Mean-field theory and entanglement in the XY model in a field on two triangles that share a side

Each site has a spin ½ with Pauli matrices X, Y, Z, and a string is a product of these. Is the lowest energy of a product of single-site states also a lower bound on the lowest eigenvalue E₀?
  (a) H = −X₁X₂ − X₁X₃ − 4X₂X₃ − X₂X₄ − X₃X₄ − Y₁Y₂ − Y₁Y₃ − Y₂Y₃ − Y₂Y₄ − Y₃Y₄ − X₁ − 2X₂ − 2X₃ − X₄
  (b) H = 3X₁X₂ + 3X₁X₃ − X₂X₃ + 3X₂X₄ + 3X₃X₄ − 3Y₁Y₂ − 3Y₁Y₃ + 2Y₂Y₃ − 3Y₂Y₄ − 3Y₃Y₄ − 5Z₁ − 2Z₂ − 2Z₃ − 5Z₄

Bounds are rounded outwards (lower ones down, upper ones up). Percentages come from the rounded numbers as printed.

(a) Such a product, with Bloch vectors (xᵢ, yᵢ, zᵢ), has the energy E = −x₁x₂ − x₁x₃ − 4x₂x₃ − x₂x₄ − x₃x₄ − y₁y₂ − y₁y₃ − y₂y₃ − y₂y₄ − y₃y₄ − x₁ − 2x₂ − 2x₃ − x₄. Each vector has length at most 1, so with one Lagrange multiplier for each site,
  L = 3(x₁² + y₁²) + 8(x₂² + y₂²) + 8(x₃² + y₃²) + 3(x₄² + y₄²) ≤ 22,
and completing the squares gives
  2E + L + 6 = (1/3)(3y₁ − y₂ − y₃)² + (1/3)(−y₂ − y₃ + 3y₄)² + (1/66)(22y₂ − 5y₃)² + (153/22)y₃² + (1/3)(3x₁ − x₂ − x₃ − 1)² + (1/3)(−x₂ − x₃ + 3x₄ − 1)² + (2/33)(11x₂ − 7x₃ − 4)² + (48/11)(x₃ − 1)².
So every product of single-site states, and every mixture of them, has E ≥ −(22 + 6)/2 = −14.

Now allow entanglement, and take these blocks side by side (unnormalized, with Z = 1 on ↑):
  3|↑↑↑⟩ + 4|↑↑↓⟩ + 4|↑↓↑⟩ + 4|↑↓↓⟩ + 4|↓↑↑⟩ + 4|↓↑↓⟩ + 4|↓↓↑⟩ + 3|↓↓↓⟩ on sites 1, 2 and 3, with ⟨X₁⟩ = ⟨X₂⟩ = ⟨X₃⟩ = ⟨X₁X₂⟩ = ⟨X₁X₃⟩ = ⟨X₂X₃⟩ = 56/57, ⟨Y₂⟩ = ⟨Y₃⟩ = 0, ⟨Y₁Y₂⟩ = ⟨Y₁Y₃⟩ = ⟨Y₂Y₃⟩ = 8/57
  |↑⟩ + |↓⟩ on site 4, with ⟨X₄⟩ = 1, ⟨Y₄⟩ = 0
A term's mean is the product of its parts' means in the blocks. This gives ⟨H⟩ = −56/57 − 56/57 − 4·(56/57) − 56/57 − 56/57 − 8/57 − 8/57 − 8/57 − 56/57 − 2·(56/57) − 2·(56/57) − 1 = −809/57 ≤ −14.1929. That is 1.4% deeper than the bound on products. So mean-field theory gives no lower bound, and every ground state is entangled.

On any set of mutually anticommuting strings P, Σ⟨P⟩² ≤ 1, because the operator Σ⟨P⟩P has the mean Σ⟨P⟩² and squares to that same number. These inequalities can be added with weights. The weighted sets
  1 × {Y₁Y₂, X₁}
  2 × {Y₁Y₂, X₂}
  3 × {X₂X₃, Y₁Y₃}
  1 × {X₁X₂, Y₂Y₃}
  2 × {Y₂Y₃, X₃}
  1 × {X₂X₃, Y₂Y₄}
  1 × {X₃X₄, Y₂Y₄}
  1 × {X₁X₃, Y₃Y₄}
  1 × {X₂X₄, Y₃Y₄}
  1 × {Y₃Y₄, X₄}
add up to ⟨X₁X₂⟩² + ⟨X₁X₃⟩² + 4⟨X₂X₃⟩² + ⟨X₂X₄⟩² + ⟨X₃X₄⟩² + 3⟨Y₁Y₂⟩² + 3⟨Y₁Y₃⟩² + 3⟨Y₂Y₃⟩² + 2⟨Y₂Y₄⟩² + 3⟨Y₃Y₄⟩² + ⟨X₁⟩² + 2⟨X₂⟩² + 2⟨X₃⟩² + ⟨X₄⟩² ≤ 14. By Cauchy–Schwarz, with each squared coupling divided by its coefficient in that sum,
  ⟨H⟩² ≤ 14·(1 + 1 + 16/4 + 1 + 1 + 1/3 + 1/3 + 1/3 + 1/2 + 1/3 + 1 + 4/2 + 4/2 + 1) = 665/3,
so all states have ⟨H⟩ ≥ −14.8885.

Hence −14.8885 ≤ E₀ ≤ −14.1929, a gap of 4.9% of the trial energy's depth below the spectrum's mean (at 0). Numerically (uncertified) E₀ ≈ −14.3361, so the lower bound has 79% of the slack.

(b) Here E = 3x₁x₂ + 3x₁x₃ − x₂x₃ + 3x₂x₄ + 3x₃x₄ − 3y₁y₂ − 3y₁y₃ + 2y₂y₃ − 3y₂y₄ − 3y₃y₄ − 5z₁ − 2z₂ − 2z₃ − 5z₄. With
  L = 8(x₁² + y₁² + z₁²) + 6(x₂² + y₂² + z₂²) + 6(x₃² + y₃² + z₃²) + 8(x₄² + y₄² + z₄²) ≤ 28,
we have
  2E + L + 91/12 = (2/3)(3z₂ − 1)² + (2/3)(3z₃ − 1)² + (1/8)(8z₁ − 5)² + (1/8)(8z₄ − 5)² + (1/8)(8x₁ + 3x₂ + 3x₃)² + (1/8)(3x₂ + 3x₃ + 8x₄)² + (1/60)(15x₂ − 13x₃)² + (14/15)x₃² + (1/8)(8y₁ − 3y₂ − 3y₃)² + (1/8)(−3y₂ − 3y₃ + 8y₄)² + (1/60)(15y₂ − y₃)² + (56/15)y₃².
So every product of single-site states has E ≥ −(28 + 91/12)/2 = −427/24 ≥ −17.7917.

Now allow entanglement, and start from the state with Z₁ = Z₂ = Z₃ = Z₄ = 1. With c = cos θ and s = sin θ, U = exp(iθG/2) has U†PU = cP + i·sPG if P anticommutes with G. Apply U in turn for
  G = X₂Y₄, c₁ = 4/5, s₁ = 3/5
  G = Y₁X₃, c₂ = 4/5, s₂ = 3/5
  G = Y₃X₄, c₃ = 15/17, s₃ = 8/17
  G = Y₁X₂, c₄ = 15/17, s₄ = 8/17
Only products of the fixed strings have nonzero means in the starting state, so ⟨X₁X₂⟩ = −c₂s₄ = −32/85, ⟨X₁X₃⟩ = −s₂c₃c₄ − s₁s₃s₄ = −3/5, ⟨X₂X₃⟩ = s₁c₂s₃ = 96/425, ⟨X₂X₄⟩ = −s₁ = −3/5, ⟨X₃X₄⟩ = −c₂s₃ = −32/85, ⟨Y₁Y₂⟩ = c₁s₄ = 32/85, ⟨Y₁Y₃⟩ = s₂ = 3/5, ⟨Y₂Y₃⟩ = c₁s₂s₄ = 96/425, ⟨Y₂Y₄⟩ = s₁c₃c₄ + s₂s₃s₄ = 3/5, ⟨Y₃Y₄⟩ = c₁s₃ = 32/85, ⟨Z₁⟩ = c₂c₄ = 12/17, ⟨Z₂⟩ = c₁c₄ = 12/17, ⟨Z₃⟩ = c₂c₃ = 12/17, ⟨Z₄⟩ = c₁c₃ = 12/17. This gives ⟨H⟩ = 3·(−32/85) + 3·(−3/5) − 96/425 + 3·(−3/5) + 3·(−32/85) − 3·(32/85) − 3·(3/5) + 2·(96/425) − 3·(3/5) − 3·(32/85) − 5·(12/17) − 2·(12/17) − 2·(12/17) − 5·(12/17) = −9084/425 ≤ −21.3741. That is 20% deeper than the bound on products, so the ground state is entangled.

The weighted sets
  6 × {X₁X₃, Y₁Y₂, Z₁}
  4 × {X₁X₂, Y₁Y₃, Z₁}
  2 × {X₂X₃, Y₁Y₃, Z₃}
  1 × {X₁X₂, Y₂Y₃, Z₂}
  2 × {X₂X₄, Y₂Y₃, Z₂}
  1 × {X₃X₄, Y₂Y₃, Z₃}
  1 × {X₁X₂, Y₂Y₄, Z₂}
  5 × {X₃X₄, Y₂Y₄, Z₄}
  1 × {X₁X₃, Y₃Y₄, Z₃}
  5 × {X₂X₄, Y₃Y₄, Z₄}
add up to 6⟨X₁X₂⟩² + 7⟨X₁X₃⟩² + 2⟨X₂X₃⟩² + 7⟨X₂X₄⟩² + 6⟨X₃X₄⟩² + 6⟨Y₁Y₂⟩² + 6⟨Y₁Y₃⟩² + 4⟨Y₂Y₃⟩² + 6⟨Y₂Y₄⟩² + 6⟨Y₃Y₄⟩² + 10⟨Z₁⟩² + 4⟨Z₂⟩² + 4⟨Z₃⟩² + 10⟨Z₄⟩² ≤ 28. By Cauchy–Schwarz,
  ⟨H⟩² ≤ 28·(9/6 + 9/7 + 1/2 + 9/7 + 9/6 + 9/6 + 9/6 + 4/4 + 9/6 + 9/6 + 25/10 + 4/4 + 4/4 + 25/10) = 562,
so all states have ⟨H⟩ ≥ −√562 ≥ −23.7066.

Hence −23.7066 ≤ E₀ ≤ −21.3741, a gap of 11% of the trial energy's depth below the spectrum's mean (at 0). Numerically E₀ ≈ −22.1054, so the lower bound has 69% of the slack.